Ten spin-polarized electrons on Haldane's sphere at 2l = 19 with gate-screened repulsion

N = 10 spin-polarized electrons share the 20 orbitals of one Landau level on a sphere, a finite shell with l = 19/2. That is one flux quantum above the value 2l = 2 N − 2 of the composite-fermion liquid ν = 1/2 state. With n_m the number of pairs of angular momentum 2l − m (m odd), and Haldane's pseudopotentials V_m as coefficients,
H = 0.3739 n₁ + 0.208 n₃ + 0.1528 n₅ + 0.1245 n₇ + 0.1075 n₉ + 0.0965 n₁₁ + 0.0893 n₁₃ + 0.0846 n₁₅ + 0.0818 n₁₇ + 0.0807 n₁₉.
These are the rounded values for 1/r − 1/√(r² + 100) (in units of e²/εℓ) in the n = 0 Landau level, with r the chord in magnetic lengths ℓ and radius √(19/2). There is no neutralizing background. Bound the ground-state energy E.

Bounds are rounded outwards (lower ones down, upper ones up), and the certificate's constant down. Gaps come from the printed numbers.

The 10 numbers n_m ≥ 0 sum to 45. Spread evenly over the pair states they give 8.183, the mean energy of all 184,756 states. The occupations 10000111111000001110 of the L_z orbitals give E ≤ 7.584. An unrestricted determinant (0.2 s) gives E ≤ 7.513. The best vector in 5,448 occupation states (0.2 s) gives E ≤ 7.299. Gaps to the best upper bound are given as shares of the 0.884 gained below that mean.

Minimizing ⟨H⟩ over mean n_m, under conditions that every state obeys, bounds E from below. The rank-k density multipole has the square G_k = 10 + 2 Σ R_k(m) n_m ≥ 0, where the 6j symbol in R_k(m) = 20(−1)^m{19/2 19/2 19−m; 19/2 19/2 k} makes it a polynomial in x = (19 − m)(20 − m)/199.5 − 1: R₁ = x, R₂ = (399 x² + 2 x − 133)/264.
With G₁ alone, the minimum 6.105 has n₅ = 160/9 and n₇ = 245/9, where R₁ ≈ 0.053, −0.218 and G₁ = 0. Dually, with rounded multipliers, every V_m ≥ 0.1472 + 0.1046 R₁, and Σ R_k n_m ≥ −5, so E ≥ 45·0.1472 − 5·0.1046 ≥ 6.101.
With G₁ and G₂ alone, the minimum 6.740 has n₃ ≈ 10.88, n₅ = 741/31 and n₁₉ ≈ 10.21, where R₂ ≈ −0.301, −0.499, 1.000 and G₁ = G₂ = 0. Dually, again with rounded multipliers, every V_m ≥ 0.1716 + 0.1439 R₁ + 0.0530 R₂, so E ≥ 45·0.1716 − 5·0.1969 ≥ 6.737.
With G₁, …, G₃ alone, the minimum 6.948 has n₃ ≈ 21.84, n₅ ≈ 3.49, n₁₁ ≈ 15.99 and n₁₃ ≈ 3.68, where R₃ ≈ −0.439, −0.093, 0.316, −0.036 and G₁ = G₂ = G₃ = 0.
With G₁, …, G₄ alone, the minimum 6.985 has n₁ ≈ 0.327, n₃ ≈ 22.23, n₉ ≈ 10.81, n₁₁ ≈ 8.78 and n₁₉ ≈ 2.85, where R₄ ≈ −0.403, −0.084, −0.189, −0.433, 1.000 and G₁ = G₂ = G₃ = G₄ = 0.
Each row gives the bound, and the multipole that its minimum violates most, both from unrounded n_m.
conditions | E ≥ | gap | worst multipole | time
G_k, k ≤ 1 | 6.105 | 135% | G₂ = −31 | <1 ms
G_k, k ≤ 2 | 6.740 | 63% | G₁₁ = −26 | <1 ms
G_k, k ≤ 3 | 6.948 | 40% | G₁₀ = −9.5 | <1 ms
G_k, k ≤ 4 | 6.985 | 36% | G₉ = −6.5 | 1 ms
G_k, k ≤ 5 | 6.985 | 36% | G₉ = −6.5 | 1 ms
G_k, k ≤ 6 | 6.985 | 36% | G₉ = −6.5 | 1 ms
G_k, k ≤ 8 | 6.985 | 36% | G₉ = −6.5 | 2 ms
G_k, k ≤ 10 | 7.012 | 32% | G₁₁ = −3.7 | 2 ms
G_k, k ≤ 12 | 7.033 | 30% | all ≥ 0 | 4 ms
Onsager's choice, subtracting the potential's own multipole expansion, gives 5.649 (gap 187%).

A rounded certificate for the full linear program subtracts
0.1034 G₁ + 0.0609 G₂ + 0.0235 G₃ + 0.0029 G₄ + 0.0064 G₉ + 0.0089 G₁₀ + 0.0078 G₁₁
from H, leaving the constant −2.13800 and pair energies ≥ 0.20377. So E ≥ 45·0.20377 − 2.13800 ≥ 7.031. The best trial state's excess of 0.268 over that sits, by unrounded values, in G₃ (25%), G₂ (25%), G₁₁ (9%), G₁₀ (9%), G₉ (8%) and G₁ (8%), with the other 16% in smaller terms. The unrounded certificate, which isn't printed, proves the stronger 7.033.

For cubic O, O†O + OO† has no three-body part, so it constrains the n_m too. Its positivity for O = a†a†a† (T1: 24 blocks up to 3×3, 30 ms) gives 7.187 (gap 13%). Adding O = a†a†a (T2: 28 blocks up to 10×10, 0.1 s) gives 7.231 (gap 7.7%). In all, 7.231 ≤ E ≤ 7.299, with the lower bound from the run with T2, whose own certificate isn't printed.

The mean n_m at each optimum, and the structure factor from all the unrounded n_m (uncertified):
m | x | spread evenly | linear program | + T1, T2 | best trial
1 | 0.71 | 8.76 | 1.22 | 3.26 | 3.85
3 | 0.36 | 7.82 | 17.80 | 13.57 | 12.40
5 | 0.05 | 6.87 | 6.71 | 6.63 | 6.79
7 | −0.22 | 5.92 | 0 | 3.89 | 4.90
9 | −0.45 | 4.97 | 4.30 | 5.10 | 5.33
11 | −0.64 | 4.03 | 8.08 | 5.60 | 4.79
13 | −0.79 | 3.08 | 5.94 | 3.85 | 3.40
15 | −0.90 | 2.13 | 0.35 | 2.13 | 2.16
17 | −0.97 | 1.18 | 0.61 | 0.84 | 1.16
19 | −1.00 | 0.24 | 0 | 0.13 | 0.24
G_k/10 for k = 1, …, 12, linear program: 0, 0, 0, 0, 2.74, 1.77, 0.48, 0.67, 0, 0, 0, 0.09.
+ T1, T2: 0.00, 0.09, 0.25, 0.51, 1.70, 1.34, 0.75, 0.48, 0.29, 0.18, 0.26, 0.39.
Best trial: 0.02, 0.11, 0.29, 0.69, 1.37, 1.27, 0.76, 0.49, 0.33, 0.27, 0.31, 0.42.

Adding ⟨H⟩ ≤ 7.299 and extremizing each quantity proves that every ground state has 3.25 ≤ ⟨n₁⟩ ≤ 4.25, 10.84 ≤ ⟨n₃⟩ ≤ 13.82, 6.11 ≤ ⟨G₅⟩ ≤ 19.70 and G₁ ≤ 0.744. As L(L + 1) = 99.75 G₁, its angular momentum is L ≤ 8, out of a possible 50.